Rydberg blockade on a 36-site patch of the triangular lattice, at detuning Δ = 6

36 atoms sit on a triangular grid of spacing 1 (dots are empty):
   .   1   2   .   3   4   .
 .   .   5   6   7   8   .   .
   .   9  10   .  11  12   .
 .   .  13  14  15  16   .   .
  17  18  19  20  21  22  23
24  25  26  27  28  29  30  31
   .  32  33  34  35  36   .
A radius of 1.3 blockades 77 pairs. No such pair may be doubly excited. In units of half the Rabi frequency, H = −Σ σˣᵢ − Δk on the allowed configurations, where k counts excited atoms and Δ = 6. Bound the lowest energy E₀.

Bounds, including those on Hψ/ψ, ⟨k⟩ and the cliques' levels, are rounded outwards (lower ones down, upper ones up). Widths come from the printed bounds.

Keeping the blockade only inside the cliques {1,2}, {3,4,8}, {5,9,10}, {6,7}, {11,12,16}, {13,18,19}, {14,15,20}, {17,24,25}, {21,22}, {23,30,31}, {26,32,33}, {27,28,34}, {29,35,36} enlarges the space, which can only lower the energy. Each clique is then a superatom whose drive grows as √size, with lowest level −(6 + √(36 + 4×3))/2 > −6.465 and −(6 + √(36 + 4×2))/2 > −6.317, so E₀ ≥ −10×6.465 − 3×6.317 = −83.601. Keeping it inside the larger parts {1…18} and {19…36}, with 2102 and 1461 states, certified diagonalization gives E₀ ≥ −43.854 − 43.457 = −87.311.

Off-diagonal elements are ≤ 0, so E₀ ≥ min Hψ/ψ for any ψ > 0 (Barta). The N(k) configurations with k excitations leave at most F(k) atoms free to be excited. Take ψ = 2.1ᵏ. Then Hψ/ψ (last column) is lowest for an excited set that leaves the most free:
k | N | F | −k/2.1 − 6k − 2.1F ≥
0 | 1 | 36 | −75.6
1 | 36 | 33 | −75.78
2 | 553 | 30 | −75.96
3 | 4764 | 28 | −78.23
4 | 25,458 | 25 | −78.41
5 | 88,235 | 22 | −78.59
6 | 201,837 | 20 | −80.86
7 | 305,037 | 17 | −81.04
8 | 301,440 | 14 | −81.21
9 | 191,244 | 11 | −81.39
10 | 76,073 | 8 | −81.57
11 | 18,338 | 6 | −83.84
12 | 2492 | 3 | −84.02
13 | 152 | 0 | −84.2
So this ψ gives E₀ ≥ −84.20. From above, ψ = 7.6ᵏ weights the rows by N×57.76ᵏ, mostly k = 11 (2.7%), k = 12 (21.5%) and k = 13 (75.6%). The unrounded weights give ⟨k⟩ ≥ 12.724, so E₀ ≤ −(6 + 2/7.6)⟨k⟩ ≤ −79.69.

Now let ψ be any function of k. Barta gives E₀ ≥ −83.93 if every ratio r(k) = ψ(k+1)/ψ(k) has F(k)r(k) ≤ 83.93 − 6k − k/r(k−1). Rounding each down:
  r(0) = 83.93/36 → 2.331
  r(1) = (83.93 − 6 − 1/2.331)/33 → 2.348
  r(2) = (83.93 − 12 − 2/2.348)/30 → 2.369
  r(3) = (83.93 − 18 − 3/2.369)/28 → 2.309
  r(4) = (83.93 − 24 − 4/2.309)/25 → 2.327
  r(5) = (83.93 − 30 − 5/2.327)/22 → 2.353
  r(6) = (83.93 − 36 − 6/2.353)/20 → 2.269
  r(7) = (83.93 − 42 − 7/2.269)/17 → 2.284
  r(8) = (83.93 − 48 − 8/2.284)/14 → 2.316
  r(9) = (83.93 − 54 − 9/2.316)/11 → 2.367
  r(10) = (83.93 − 60 − 10/2.367)/8 → 2.463
  r(11) = (83.93 − 66 − 11/2.463)/6 → 2.243
  r(12) = (83.93 − 72 − 12/2.243)/3 → 2.193
and finally 83.93 − 78 − 13/2.193 ≈ 0.0020 ≥ 0. This is a tridiagonal eigenproblem with squared off-diagonals (k+1)F(k) = 36, 66, 90, 112, 125, 132, 140, 136, 126, 110, 88, 72, 39. Rayleigh's upper bound replaces F(k) by its mean (k+1)N(k+1)/N(k), giving 36, 61.4, 77.5, 85.5, 86.6, 82.3, 74.1, 63.2, 51.4, 39.8, 29.2, 19.6, 10.3.

Barta's and Rayleigh's bounds, each optimized separately, with parameters counted after symmetry and widths relative to the 1.69 that driving provably gains below −78:
  ψ(k), from the two tridiagonal eigenvalues (13 parameters): [−83.93, −79.69], 251%
The cliques do better from below, and narrow that to [−83.601, −79.69], 231%.

Elsewhere ψ(k) gives [−7.79, −7.18] at Δ = −4, [−21.76, −16.97] at Δ = 0, [−38.33, −30.99] at Δ = 2 and [−261.94, −260.51] at Δ = 20. For large Δ the ends approach −13Δ − 39/Δ and −13Δ − 10.3/Δ.